The equation of state of the attractive Hubbard model on a chain with four-rings and three sites per cell

Spin-½ electrons move on an infinite one-dimensional lattice with sites A, B and C in each cell. Each cell's bonds, with the far end's cell offset in brackets, are of three types:
  α: A–B
  β: B–C
  γ: A–B(1), B–A(1)
Coordination numbers are 3 for A, 4 for B, and 1 for C.

  H = −Σ_bonds t T_ij + Σ_sites U d_i,

with T_ij = Σ_σ (c†_iσ c_jσ + h.c.), n_i = n_i↑ + n_i↓ and d_i = n_i↑ n_i↓. Here t = 1 and U = −2. Let e(n) be the ground-state energy per site at n electrons per site. What do bounds on it prove about the chemical potential, the charge gap at n = 1/3 and phase separation?

Bounds are rounded outwards (lower ones down, upper ones up), the lines' intercepts down and trial values Φ up. Percentages come from the printed numbers.

Lower bounds come from Anderson's argument. In a symmetry-averaged state equivalent terms have equal means, so one cell of H − μ Σ n_i has the same mean as any cluster operator h with the same total coefficient for each type of term. That mean is at least the lowest level of h over all particle numbers. The coefficients are optimized on the sites A0 B0 C0 A1, and then on A0 B0 A1 B1 C1 A2 B2, there with T_ij and S_i·S_j allowed on further pairs (S_i the spin at i), in 1 s a point. Sites are named by position, so B1 is site B of cell 1. Upper bounds are from matrix-product states of bond dimension up to 56. The gap between the two is given relative to the energy that the upper bound gains over uncorrelated sites, filled at random so as to minimize just the on-site terms.

At n = 1/3, with sites numbered from 1 as listed, the coefficients on four sites, at μ = −3.53, round to
  h = −T_12 − T_23 − 2 T_24 − 0.26 d_1 − 1.74 d_4 − 2 d_2 − 2 d_3 + 0.97 n_1 + 2.56 n_4 + 3.53 n_2 + 3.53 n_3.
With 0, 1, 2, … electrons the lowest levels are about 0.000, 0.21, −0.004, 1.16, 2.06, 5.14, 6.85, 11.47, 15.18. The proved minimum gives e ≥ [−0.0039 − 3.53]/3 ≥ −1.178.

The table's other lower bounds, including all those on 7 sites, come from separate certificates that are not shown. Unless stated otherwise, what follows uses the better lower bound in each row. Each certificate holds at every density, as a line of slope μ below e(n).
n | lower bound, 4 sites | lower bound, 7 sites | upper bound | uncorrelated sites | gap | the better bound's line
1/6 | −0.589 | −0.562 | −0.522 | −0.167 | 11% | −0.001 − 3.369n
1/3 | −1.178 | −0.993 | −0.926 | −0.333 | 11% | −0.319 − 2.023n
1/2 | −1.743 | −1.328 | −1.237 | −0.500 | 12% | −0.326 − 2.004n
2/3 | −1.968 | −1.630 | −1.537 | −0.667 | 11% | −0.75 − 1.321n
5/6 | −2.136 | −1.809 | −1.696 | −0.833 | 13% | −0.974 − 1.003n
1 | −2.303 | −1.975 | −1.861 | −1.000 | 13% | −0.975 − n
7/6 | −2.469 | −2.142 | −2.030 | −1.167 | 13% | −0.979 − 0.997n
Exactly, e(0) = 0 and e(2) = −2.

Since e is convex, its slopes on either side of n lie between those of any chords to a lower and a higher density. The best chords give:
  n = 1/6: μ ≥ (−0.562 − 0)/(1/6) ≥ −3.38 and μ ≤ (−0.926 + 0.562)/(1/6) ≤ −2.18
  n = 1/3: μ ≥ (−0.993 + 0.522)/(1/6) ≥ −2.83 and μ ≤ (−1.537 + 0.993)/(1/3) ≤ −1.63
  n = 1/2: μ ≥ (−1.328 + 0.926)/(1/6) ≥ −2.42 and μ ≤ (−1.537 + 1.328)/(1/6) ≤ −1.25
  n = 2/3: μ ≥ (−1.630 + 0.926)/(1/3) ≥ −2.12 and μ ≤ (−2.030 + 1.630)/0.5 ≤ −0.80
  n = 5/6: μ ≥ (−1.809 + 1.537)/(1/6) ≥ −1.64 and μ ≤ (−2.030 + 1.809)/(1/3) ≤ −0.66
  n = 1: μ ≥ (−1.975 + 1.537)/(1/3) ≥ −1.32 and μ ≤ (−2.030 + 1.975)/(1/6) ≤ −0.33
  n = 7/6: μ ≥ (−2.142 + 1.537)/0.5 ≥ −1.21 and μ ≤ (−2 + 2.142)/(5/6) ≤ 0.18
The charge gap at n = 1/3, the jump of the slope, is at most −1.63 + 2.83 = 1.2. Chords cannot show that it is positive.

If two densities coexist, e is linear between them. That rules out these pairs, and any that enclose them:
  0 and 1/3: mixed with weights 1/2 and 1/2, they have energy at least −0.497, but e(1/6) ≤ −0.522;
  1/6 and 2/3: mixed with weights 2/3 and 1/3, they have energy at least −0.918, but e(1/3) ≤ −0.926;
  1/3 and 1: mixed with weights 1/2 and 1/2, they have energy at least −1.484, but e(2/3) ≤ −1.537;
  1/2 and 7/6: mixed with weights 3/4 and 1/4, they have energy at least −1.532, but e(2/3) ≤ −1.537;
  1 and 2: mixed with weights 5/6 and 1/6, they have energy at least −1.980, but e(7/6) ≤ −2.030.

At a given μ the density minimizes e − μn. A line a + sn and a trial value Φ of e − μn then require a + (s − μ)n ≤ Φ.
  At μ = −2.9 the state with n = 1/6 reaches −0.038, so n ≥ (−0.038 + 0.001)/(−3.369 + 2.9) ≥ 0.07 and n ≤ (−0.038 + 0.319)/(−2.023 + 2.9) ≤ 0.33.
  At μ = −2.4 the state with n = 1/3 reaches −0.126, so n ≥ (−0.126 + 0.001)/(−3.369 + 2.4) ≥ 0.12 and n ≤ (−0.126 + 0.326)/(−2.004 + 2.4) ≤ 0.51.
  At μ = −1.9 the state with n = 1/3 reaches −0.292, so n ≥ (−0.292 + 0.001)/(−3.369 + 1.9) ≥ 0.19 and n ≤ (−0.292 + 0.975)/(−1 + 1.9) ≤ 0.76.
  At μ = −1.5 the state with n = 2/3 reaches −0.537, so n ≥ (−0.537 + 0.326)/(−2.004 + 1.5) ≥ 0.41 and n ≤ (−0.537 + 0.975)/(−1 + 1.5) ≤ 0.88.